XY network of five spins with a mode that stretches one bond and shortens another

With Pauli matrices X, Y, Z, and no cut-off on the quanta, whose energy is the unit,
H = h + a†a + gV(a + a†), g = 0.6,
h = Z₁ + Z₂ + Z₃ + Z₄ + Z₅ − 0.25(X₁X₂ + Y₁Y₂ + X₂X₃ + Y₂Y₃ + X₂X₄ + Y₂Y₄ + X₂X₅ + Y₂Y₅ + X₄X₅ + Y₄Y₅),
V = X₁X₂ + Y₁Y₂ − X₂X₅ − Y₂Y₅.
Enclose the lowest energy E.

Bounds, which may include a small safety margin, are rounded outwards (lower ones down, upper ones up). Gaps come from the printed numbers.

h has the lowest level −5.000. With |A|² = A†A, dropping |a + gV|² leaves h − 0.36V² ≥ −6.230, where
V² = 4 − 2(Z₁Z₂ + X₁X₅ + Y₁Y₅ + Z₂Z₅).
The bound ignores the commutators
C = [h, V] = 0.5i(X₁Z₂Y₃ − Y₁Z₂X₃ + X₁Z₂Y₄ − Y₁Z₂X₄ + Z₂X₃Y₅ − Z₂Y₃X₅ − X₂Y₄Z₅ + Y₂X₄Z₅ + Z₂X₄Y₅ − Z₂Y₄X₅) + i(X₁Z₂Y₅ − Y₁Z₂X₅),
D = [V, C] = 2(X₁X₂ + Y₁Y₂ + X₂X₃ + Y₂Y₃ + X₂X₄ + Y₂Y₄ + X₂X₅ + Y₂Y₅) + X₄X₅ + Y₄Y₅ + X₁X₂Y₃Y₅ + X₁Y₂X₃Y₅ + Y₁X₂Y₃X₅ + Y₁Y₂X₃X₅ + X₁X₂Y₄Y₅ + X₁Y₂X₄Y₅ − X₁Z₂X₄Z₅ + Y₁X₂Y₄X₅ + Y₁Y₂X₄X₅ − Y₁Z₂Y₄Z₅ − 2(X₁Y₂Y₃X₅ + Y₁X₂X₃Y₅ + X₁Y₂Y₄X₅ + Y₁X₂X₄Y₅),
C†C = 4.5 + X₁X₃ + Y₁Y₃ + X₁X₄ + Y₁Y₄ − X₁X₅ − Y₁Y₅ + X₃X₄ + Y₃Y₄ + X₃X₅ + Y₃Y₅ + X₄X₅ + Y₄Y₅ − 0.5(Z₁Z₃ + Z₁Z₄ + Z₂Z₄ − X₂X₅ − Y₂Y₅ + Z₃Z₅ + Z₄Z₅) − 2Z₁Z₅ + X₁X₂X₄X₅ + X₁Y₂Y₄X₅ + Y₁X₂X₄Y₅ + Y₁Y₂Y₄Y₅ − X₁Y₃Y₄X₅ − Y₁X₃X₄Y₅ − 0.5(X₁X₂Z₄Z₅ + Y₁Y₂Z₄Z₅ − X₁X₃Y₄Y₅ − X₁Y₃X₄Y₅ − Y₁X₃Y₄X₅ − Y₁Y₃X₄X₅ − X₂X₃X₄X₅ − X₂Y₃X₄Y₅ − Y₂X₃Y₄X₅ − Y₂Y₃Y₄Y₅).

Eigenstates have ⟨[H, Va]⟩ = ⟨(C − V)a − gV²⟩ = 0. Adding cg times this and its adjoint turns the square into |a + g(1 − c)V − gcC|², and leaves h − g²[(1 + c²)V² − c(1 − c)D + c²C†C]. Its lowest level, a lower bound on E for any c, is at least −6.157 at c = 0.05, −6.118 at 0.1, −6.114 at 0.15, −6.159 at 0.2 and −6.268 at 0.25 (near the best of eleven values tried, 20 ms in all). For c = 0.15 the operator is
h − 0.3681V² + 0.0459D − 0.0081C†C.

The adiabatic bound works with the coordinate q = (a + a†)/2 instead. The zero-point energy of an oscillator of frequency κ gives a†a ≥ (1 − κ²)q² − (1 − κ)/2, and what is left can be minimized at each q. The lowest level of h + 1.2qV is concave in q, so it lies above its chords, and its slope is at most 3.48 in size. At q = −2, −1.75, …, 2 it is at least −9.846, −9.006, −8.169, −7.336, −6.511, −5.702, −5.001, −5.001, −5.001, −5.001, −5.119, −5.842, −6.619, −7.423, −8.242, −9.069, −9.901. With κ = 0.1 the worst piece is −3.28 − 3.308q + 0.99q² − 0.45, at q ≈ 1.671, so E ≥ −6.494. A finer and wider grid gives −6.492 at κ = 0.1, and a coherent state at q = 1.625 gives E ≤ −6.013.

Ritz gives −4.999 with 1 quantum, −5.245 with 2, −5.777 with 4 and −6.0185 with 8. From below, E ≥ x if every 32×32 pivot Fₙ = h + n − x − (n + 1)g²VFₙ₊₁⁻¹V is positive, where a completed square shows Fₙ ≥ n/2 for large n. With that and Ritz at 25 quanta, E is in [−6.0278235, −6.0278234] (90 ms). Relative to the shift from h's level (≈ 1.03) the gaps are 20% (square), 8.4% (commutator) and 45% (adiabatic).

uncertified means | h | V² | D | C†C
lowest level at c = 0 | −3.66 | 7.15 | 5.00 | 2.52
at c = 0.15 | −3.44 | 7.61 | 3.44 | 3.44
Ritz state, with ⟨a†a⟩ ≈ 2.7 | −3.30 | 7.74 | 2.34 | 5.91

As g varies, with the lower bounds on the left:
g | square | commutator (c) | adiabatic (κ) | E | coherent state
0.15 | −5.000 | −5.000 (0) | −5.031 (0.94) | [−5.000, −4.999] | −4.999
0.3 | −5.000 | −5.000 (0) | −5.126 (0.75) | [−5.000, −4.999] | −4.999
0.45 | −5.168 | −5.038 (0.2) | −5.352 (0.3) | [−5.001, −4.999] | −4.999
0.6 | −6.230 | −6.114 (0.15) | −6.492 (0.1) | [−6.028, −6.027] | −6.013
0.9 | −9.643 | −9.580 (0.05) | −10.030 (0.05) | [−9.541, −9.540] | −9.537
1.2 | −14.612 | −14.574 (0.03) | −15.053 (0) | [−14.554, −14.553] | −14.552